The saturation field of the spin-½ Heisenberg comb with two-spin teeth

Each cell n ∈ ℤ has spins aₙ, bₙ and cₙ of length ½ (ħ = 1), and

H = H₀ − h Sᶻ_total, with H₀ = Σₙ [aₙ·aₙ₊₁ − aₙ·bₙ + 0.5 bₙ·cₙ].

Bracket h_sat, the least h at which the polarized state is a ground state.

Bounds are rounded outwards (lower ones down, upper ones up), but values after ≈ are rounded to the nearest.

The polarized state has ⟨H₀⟩ = 1/4 − 1/4 + 0.5 × 1/4 = 0.125 per cell. A magnon (one spin lowered by a step) of momentum k costs an eigenvalue of h + T, where the Hermitian matrix T has

T_aa = −0.5 + cos k, T_bb = 0.25, T_cc = −0.25, T_ab = −0.5, T_ac = 0, T_bc = 0.25.

With u = cos k, det(h + T) = h³ + uh² − 0.5h² − 0.375h − 0.125u + 0.125. This is h(h² + 0.5h − 0.375) at k = 0 and h³ − 1.5h² − 0.375h + 0.25 at k = π. Over all k, the largest root in h occurs at k = π. Below it a magnon lowers the energy, so h_sat ≥ h₁ ≈ 1.635817.

For each spin let ν = ½ − Sᶻ and β = S⁺. Then, summing the quadratic form over sites, H = const + β†(h + T)β + V, with

V = Σₙ [ν(aₙ)ν(aₙ₊₁) − ν(aₙ)ν(bₙ) + 0.5 ν(bₙ)ν(cₙ)].

Magnons attract through ν(aₙ)ν(bₙ), so h₁ might not suffice.

From above, H is the sum of the translates of

K = a₁·a₂ − a₁·b₁ + (1/2) b₁·c₁ − h[(1/2) (aᶻ₁ + aᶻ₂) + bᶻ₁ + cᶻ₁],

whose polarized state lies below all its states with 1, 2, 3 and 4 magnons beyond h ≈ 1.6971, 0.896, 0.363 and 0.000, so h_sat ≤ 1.698. Adding to K the best terms that cancel between translates gives 1.63582.

So 1.63581 ≤ h_sat ≤ 1.63582, which is within 0.00001 of h₁. The upper bound comes from K with the best terms added, by a separate certificate that is not printed.

With coupling g on bₙ·cₙ, the cluster a₁…c₂ confirms each h₁ as h_sat to 0.00001:

g | h₁ | reached at
0.25 | 1.6256 | k = π
0.75 | 1.6502 | k = π
1 | 1.6715 | k = π
1.5 | 1.7616 | k = π
2 | 2 | k = π